Umbrella motion of 2,6-difluoroaniline

Let x measure the pyramidal distortion at N in 2,6-difluoroaniline (SMILES Nc1c(F)cccc1F), as mass-weighted distance from planarity along a relaxed path, in units of 0.63 √u Å. In cm⁻¹, on the whole line,

H = −42.5 d²/dx² + V, V = −1238.6x² + 886.2x⁴.

V was fitted to MP2/def2-TZVP energies for |x| ≤ 1.0 (rms error 2 cm⁻¹); the rounded numbers define H. Bound the lowest even and odd levels, E₀ and E₁, and their difference δ. All claims are about this model, not about experiment.

Bounds, including derived ones and any figure marked "at most", are rounded outwards (lower ones down, upper ones up). Widths, ratios and the percentage come from the printed numbers.

V has minima of −432.8 at x = ±0.836, with harmonic quantum 648.9. A tangent to V as a function of x² is an oscillator that lies under it:

V ≈ −446.7 + 19.804x² + 886.2(x² − 0.71)².

Dropping the last term gives E₀ ≥ −418, from −446.7 + √(42.5·19.804). That falls short of the best upper bound below by 94% of the zero-point energy, 256.7. The tangent at x² = 0.79 gives E₁ ≥ −305, from −553.1 + 3√(42.5·161.596).

Bazley and Fox keep part of what was dropped: R² ≥ RPR for any projector P. For that take

V = −4289.208 + 2660.68x² + 886.2(x² − 2.2)².

Its oscillator has states |n⟩ at −4289.208 + 336.272(2n + 1), and R = x² − 2.2 has ⟨n|R|n⟩ = 0.06319(2n + 1) − 2.2 and ⟨n + 2|R|n⟩ = 0.06319√((n + 1)(n + 2)). The rest of V is 886.2R². With P on the first N states of a given parity, only finitely many levels move. For N = 1, R|0⟩ = −2.137|0⟩ + 0.08937|2⟩, so the even block is

[93.4, −169.2; −169.2, −2600.8],

with lowest eigenvalue at least −2612; the first unmoved even level is −1263. The smaller of the two bounds E₀, and is still below the tangent bound. Upper ends in the table are Ritz values in the same N + 1 states.

N | E₀ | E₁ | δ | width/final δ | time
1 | [−2612, −56] | [−1948, 18] | [−1892, 2630] | 73 | 8 ms
2 | [−1295, −142] | [−666, −92] | [−524, 1203] | 28 | 7 ms
4 | [−178.0, −176.0] | [−116.6, −114.1] | [59.4, 63.9] | 0.073 | 10 ms
6 | [−176.1233, −176.1185] | [−114.2735, −114.2638] | [61.845, 61.860] | 0.00024 | 9 ms
8 | [−176.119156, −176.119083] | [−114.264636, −114.264537] | [61.85444, 61.85462] | 2.9×10⁻⁶ | 10 ms
10 | [−176.11909028, −176.11908950] | [−114.2645499, −114.2645478] | [61.854539, 61.854543] | 6.5×10⁻⁸ | 10 ms

The two brackets separate at N = 4. At N = 4 the lower bound on E₀ is off by at most 1.9 and the upper one by at most 0.12. The last row also gives E₂ in [251.48112, 251.48115] and E₃ in [574.67568, 574.67571]. Since E₀ < V(0) = 0, the ground state of 2,6-difluoroaniline dips at planarity; the higher eigenvalues of the last row's matrices show that exactly 2 levels lie below the barrier. E₃ − E₂ is 5.2 times δ. The semiclassical estimate 648.9·exp(−0.761)/√(eπ) = 104, with the barrier integral at the harmonic level, is 1.68 times δ.

With the same V and other masses, and R chosen afresh for each:

change | kinetic coefficient | N | E₀ | δ | lower end/61.854539
D for H on N | 26 | 10 | [−213.571, −213.570] | [23.032, 23.033] | 0.372
T for H on N | 19.5 | 10 | [−235.573, −235.572] | [11.264, 11.265] | 0.182

Gaps and ratios use the printed bounds unless stated. Intermediate decimals and uncertified values are each rounded from full precision. The final bounds are the row N = 10, and the worked block is the row N = 1.